Bound states of a network with five attractive vertices and one lead

The wires are AB, AC, AD, BG, CE, DG, EF, EG, EH, HK, IJ, KL of length 1; DK, GI of length 2. A half-infinite lead starts at J. A continuous ψ has the energy ∫ψ′² + Σαψ(vertex)², with α = −3 at D and F; α = −2 at B, C and K; α = 0 at A, G and L; α = 2 at E, H, I and J. Count the levels λ = −κ² below the continuum, and bound them.

Bounds on λ and κ are rounded outwards (lower ones down, upper ones up), and for the supersolution κ coth κℓ is rounded down and κ/sinh κℓ up. Percentages and factors come from the printed bounds, and are rounded up.

For given vertex values, named after the vertices, the least energy is approached with ψ linear on the wires and nearly constant on the leads:

3A² − D²/2 + 6E² − 2F² + 7G²/2 + 4H² + 7I²/2 + 3J² + K²/2 + L² − 2AB − 2AC − 2AD − 2BG − 2CE − 2DG − DK − 2EF − 2EG − 2EH − GI − 2HK − 2IJ − 2KL
= −2(F + E/2)² + 3(J − I/3)² + (19/6)(I − 3G/19)² + (L − K)² + 4(H − E/4 − K/4)² − (3/4)(K + 2D/3 + E/3)² + 3(A − B/3 − C/3 − D/3)² − (1/3)(B + C + D + 3G)² − (1/6)(D − E)² + (13/2)(E − 2C/13 − 2G/13)² − (2/13)(C − 11G/2)² + (415/38)G².

With five negative squares, there are exactly five negative levels.

Cutting every wire at its midpoint lowers all levels, and forcing ψ = 0 at a vertex's neighbours raises the lowest. Either way, each attractive vertex is left at the centre of a star, whose κ solves one equation.

vertex | cut star | pinned star
B, C | κ[2 tanh(κ/2)] = 2, κ ≤ 1.544 | unbound: Σ1/ℓ = 2 ≥ 2
D | κ[2 tanh(κ/2) + tanh(κ)] = 3, κ ≤ 1.421 | κ[2 coth(κ) + coth(2κ)] = 3, κ ≥ 0.631
F | κ[tanh(κ/2)] = 3, κ ≤ 3.244 | κ[coth(κ)] = 3, κ ≥ 2.98
K | κ[2 tanh(κ/2) + tanh(κ)] = 2, κ ≤ 1.107 | unbound: Σ1/ℓ = 5/2 ≥ 2

So −10.6 ≤ λ₁ ≤ −8.88.

For given vertex values, the least energy plus κ²∫ψ² is a quadratic form. Its matrix Q has the diagonal α + κ×(leads) + Σκ coth κℓ and the off-diagonals −κ/sinh κℓ. At κ = 3, (κ coth κℓ, κ/sinh κℓ) is (3.014, 0.300) for ℓ = 1; (3.000, 0.015) for ℓ = 2. Rounded down and applied to (1, 1, 1, 1, 1, 22, 1, 1, 1, 1, 1, 1), Q gives

A: 9.042×1 − 0.300×(1 + 1 + 1) = 8.142
B: 4.028×1 − 0.300×(1 + 1) = 3.428
C: 4.028×1 − 0.300×(1 + 1) = 3.428
D: 6.028×1 − 0.300×(1 + 1) − 0.015×1 = 5.413
E: 14.056×1 − 0.300×(1 + 22 + 1 + 1) = 6.556
F: 0.014×22 − 0.300×1 = 0.008
G: 12.042×1 − 0.300×(1 + 1 + 1) − 0.015×1 = 11.127
H: 8.028×1 − 0.300×(1 + 1) = 7.428
I: 8.014×1 − 0.015×1 − 0.300×1 = 7.699
J: 8.014×1 − 0.300×1 = 7.714
K: 7.028×1 − 0.015×1 − 0.300×(1 + 1) = 6.413
L: 3.014×1 − 0.300×1 = 2.714

Such a positive vector with no negative row (a supersolution) makes Q positive semidefinite, so λ₁ ≥ −9. In general Q has one negative pivot for each level below −κ². Take the pivots from A to L.

At κ = 2.992 they are 9.02, 4.00, 4.00, 6.00, 14.0, 0.00064, 11.9, 7.94, 8.00, 7.99, 6.99, 2.99, and at 2.991 the negative one is F's −0.00035, so −8.9521 ≤ λ₁ ≤ −8.9460.
At κ = 1.082 they are 4.09, 0.558, 0.507, 0.524, 5.85, −1.75, 0.497, 4.47, 4.34, 4.29, 0.576, 0.171, and at 1.081 the negative ones are F's −1.8 and L's −0.20, so −1.1708 ≤ λ₂ ≤ −1.1685.
At κ = 0.728 they are 3.51, 0.102, −0.459, 0.749, 5.10, −1.99, 4.87, 4.17, 3.96, 3.69, 0.723, 0.0081, and at 0.727 the negative ones are C's −0.47, F's −2.0 and L's −0.00032, so −0.5300 ≤ λ₃ ≤ −0.5285.
At κ = 0.525 they are 3.27, −0.099, 0.691, −0.015, 39.0, −1.93, 4.71, 4.15, 3.72, 3.37, 0.846, 0.010, and at 0.524 the negative ones are B's −0.10, D's −0.017, F's −1.9 and L's −0.0051, so −0.2757 ≤ λ₄ ≤ −0.2745.
At κ = 0.247 they are 3.06, −0.280, 0.087, −0.398, −4.50, −1.76, 24.8, 3.97, 3.55, 2.99, 0.961, 0.00027, and at 0.246 the negative ones are B's −0.28, D's −0.40, E's −4.6, F's −1.8 and L's −0.0024, so −0.06101 ≤ λ₅ ≤ −0.06051.

Against those upper bounds, κ² of the deepest cut stars overstates the binding energies by at most 18%, a factor of 2.1, a factor of 4.6, a factor of 7.4 and a factor of 21, and the supersolution, with κ set just above the numerical ground state's, overstates the first by at most 0.61%.